Frustrating spins 3/2 on an edge-capped tetrahedron

All 5 sites have spin s = 3/2. H = Σ J Sᵢ·Sⱼ over 8 bonds:
J = 3 on 1–5, 2–5
J = 1 on 1–3, 2–3, 3–4
J = x on 1–2, 1–4, 2–4
As x rises from 0, bound the first point x* at which the ground state's total spin changes.

Bounds are rounded outwards (lower ones down, upper ones up), and the intercepts and slopes of the states' lines are rounded up. Percentages come from the printed bounds.

Write H = A + xB. For x ≤ 0, Lieb–Mattis applies to the sublattices {1,2,4} and {3,5}, of spins 3×3/2 = 9/2 and 2×3/2 = 3, so S = 3/2. Let E be the lowest energy with S = 3/2, and F that of the other 7 sectors. Certified diagonalization (<0.1 s) gives, at x = 0:
S | multiplets | energy ≥ | slope ⟨B⟩ ≤
1/2 | 20 | −24.127 | 1.420
3/2 | 34 | −25.951 | 6.106
5/2 | 36 | −23.073 | 5.874
7/2 | 30 | −18.930 | 5.654
9/2 | 20 | −13.335 | 5.537
The 3 sectors left out have energy ≥ −5.164.

Split B into solvable pieces, with S(…) summing spins:
  0.5 S(1,2,4)² ≥ 0.5×(1/2)×(3/2) = 0.375
Subtract the squares' s(s+1) terms, 1.5×3.75 = 5.625. So B ≥ 0.375 − 5.625 = −5.25. By Weyl, F ≥ −24.127 − 5.25x while E's state at x = 0 gives E ≤ −25.95 + 6.106x, so x* ≥ 1.823/11.356 ≥ 0.160.

E and F are concave, so they lie above their chords and below their states' lines ⟨A⟩ + x⟨B⟩. The spin holds while one of E's lines is under F's chords, and has changed once one of F's lines is under E's chords. A coarse scan first finds the spin changed at x = 0.5, so start there.
x = 0.5: E ≥ −23.117 with line −25.366 + 4.5x, and F ≥ −23.577 (S = 1/2) with line −23.869 + 0.586x.
  −25.366 + 4.5x minus F's chord is −1.239 at 0 and 0.461 at 0.5, so x* ≥ 0.5×1.239/1.7 ≥ 0.364.
  −23.869 + 0.586x minus E's chord is 2.082 at 0 and −0.459 at 0.5, so x* ≤ 0.5×2.082/2.541 ≤ 0.410.
x = 0.4: E ≥ −23.617 with line −25.753 + 5.343x, and F ≥ −23.65 (S = 1/2) with line −23.996 + 0.866x.
  −25.753 + 5.343x minus F's chord is −1.626 at 0 and 0.0342 at 0.4, so x* ≥ 0.4×1.626/1.6602 ≥ 0.3917.
  −23.996 + 0.866x minus E's chord is 1.955 at 0 and −0.0326 at 0.4, so x* ≤ 0.4×1.955/1.9876 ≤ 0.3935.
x = 0.393: E ≥ −23.6542 with line −25.7667 + 5.3757x, and F ≥ −23.6561 (S = 1/2) with line −24.0025 + 0.8817x.
  −25.7667 + 5.3757x minus F's chord is −1.6397 at 0 and 0.0020501 at 0.393, so x* ≥ 0.393×1.6397/1.6417501 ≥ 0.3925.
  −24.0025 + 0.8817x minus E's chord is 1.9485 at 0 and −0.0017919 at 0.393, so x* ≤ 0.393×1.9485/1.9502919 ≤ 0.3927.

So 0.3925 ≤ x* ≤ 0.3927. The width is 0.051% of the lower end, and Weyl's bound reached 41% of that end. To first order in x, S = 1/2 would cross at (−24.127 + 25.951)/(6.106 − 1.42) ≈ 0.389. Classical spins start to cant near 0.333. Further diagonalization finds a ground state with S = 1/2 at x = 0.394, 0.5 and 1; S = 3/2 at x = 1.5, 2, 3 and 5; S = 5/2 at x = 10.